Certified correlations of a spin-(1, 1, ½, ½) Heisenberg strip with four sites, one square and two pentagons per cell

Each cell n ∈ ℤ has spins aₙ, bₙ, cₙ and dₙ of lengths 1, 1, ½ and ½ (ħ = 1), and

H = Σₙ [aₙ·bₙ + 1.5 (aₙ·cₙ + aₙ·dₙ + cₙ·bₙ₊₁ + dₙ·bₙ₊₁ + bₙ·aₙ₊₁)].

Bound the mean of O = (aₙ·bₙ)², averaged over n, in every ground state, and then other correlations.

Bounds, including those on probabilities, are rounded outwards (lower ones down, upper ones up). Widths and probabilities come from the printed bounds.

The spectrum of O runs from 1 to 4. A matrix-product state of bond dimension χ = 48 has energy at most U = −6.4559 per cell. A ground state of H is a trial state for H + tΣₙO, so if that operator's energy is at least L(t), then t⟨O⟩ ≥ L(t) − U.

For t = −2, that operator is the sum of the translates of

K = 0.5 a₁·b₁ + 0.5 a₂·b₂ + 1.5 a₁·c₁ + 1.5 a₁·d₁ + 1.5 c₁·b₂ + 1.5 d₁·b₂ + 1.5 b₁·a₂ − (a₁·b₁)² − (a₂·b₂)².

The lowest sectors of K begin at −11.179 for total spin 0, −11.475 for 1 and −8.747 for 2. So ⟨O⟩ ≤ (−11.475 + 6.4559)/(−2) ≤ 2.510.

Averaged over translations, any state's density matrix on the consecutive sites c₁, d₁, a₂, b₂, c₂, d₂, a₃, b₃, c₃ (written c₁…c₃) has equal marginals on its first and last five spins. Minimizing the energy over all such matrices, at round values of t picked with hindsight from the optimization below, gives:

t | L(t) | ⟨O⟩
−2 | −11.451 | ≤ 2.498
−1 | −8.613 | ≤ 2.158
−0.5 | −7.778 | ≤ 2.645
2 | −4.402 | ≥ 1.026
5 | −1.024 | ≥ 1.086
10 | 4.195 | ≥ 1.065

With t optimized for each side, and shown rounded, the interval closes as follows. Each row rests on separate certificates, which are not printed. Widths are fractions of the operator's spectral range.

best cluster tried of each length, by L(0) | L(0) | best t (lower, upper) | ⟨O⟩ | width | time
a₁…b₂ | −7.588 | 15.33, −1.8007 | 1.015 to 2.391 | 46% | 0.3 s
a₁…c₂ | −7.365 | 8.1, −1.593 | 1.037 to 2.301 | 42% | 0.4 s
a₁…d₂ | −7.124 | 5.46, −1.418 | 1.068 to 2.156 | 36% | 0.6 s
c₁…c₃ | −7.027 | 4.49, −1.26 | 1.087 to 2.120 | 34% | 2 s

Without any U, c₁…c₃ allows 1 to 4; with U = −4.296 (χ = 1), 1 to 3.578; with U = −4.934 (χ = 2), 1 to 3.190; with U = −5.745 (χ = 4), 1.004 to 2.633; with U = −6.19 (χ = 8), 1.040 to 2.319.

The same method bounds other means. The last two columns, from the density matrix that gives L(0) and from the trial state, are uncertified.

operator | spectral range | proved on c₁…c₃ | width | at L(0) | trial state
aₙ·bₙ | 3 | −1.192 to 0.278 | 49% | −0.288 | −0.317
aₙ·cₙ | 1.5 | −0.974 to −0.277 | 46% | −0.766 | −0.685
aₙ·dₙ | 1.5 | −1 to −0.344 | 44% | −0.850 | −0.684
bₙ·aₙ₊₁ | 3 | −1.836 to −0.767 | 36% | −1.585 | −1.354
(aₙ·bₙ)² | 3 | 1.087 to 2.120 | 34% | 1.453 | 1.493
bₙ·cₙ | 1.5 | −0.382 to 0.398 | 52% | 0.055 | 0.043
cₙ·dₙ | 1 | 0.063 to 0.25 | 19% | 0.247 | 0.250
bₙ·dₙ | 1.5 | −0.367 to 0.395 | 51% | 0.053 | 0.043
dₙ·cₙ₊₁ | 1 | −0.305 to 0.244 | 55% | 0.009 | −0.001

These averages over n have consequences. The spins aₙ and cₙ add up to ½ with mean probability 51.8 to 98.3%. The spins aₙ and dₙ add up to ½ with mean probability 56.2 to 100.0%. The signs of ⟨aₙ·bₙ⟩, ⟨bₙ·cₙ⟩, ⟨bₙ·dₙ⟩ and ⟨dₙ·cₙ₊₁⟩ stay open.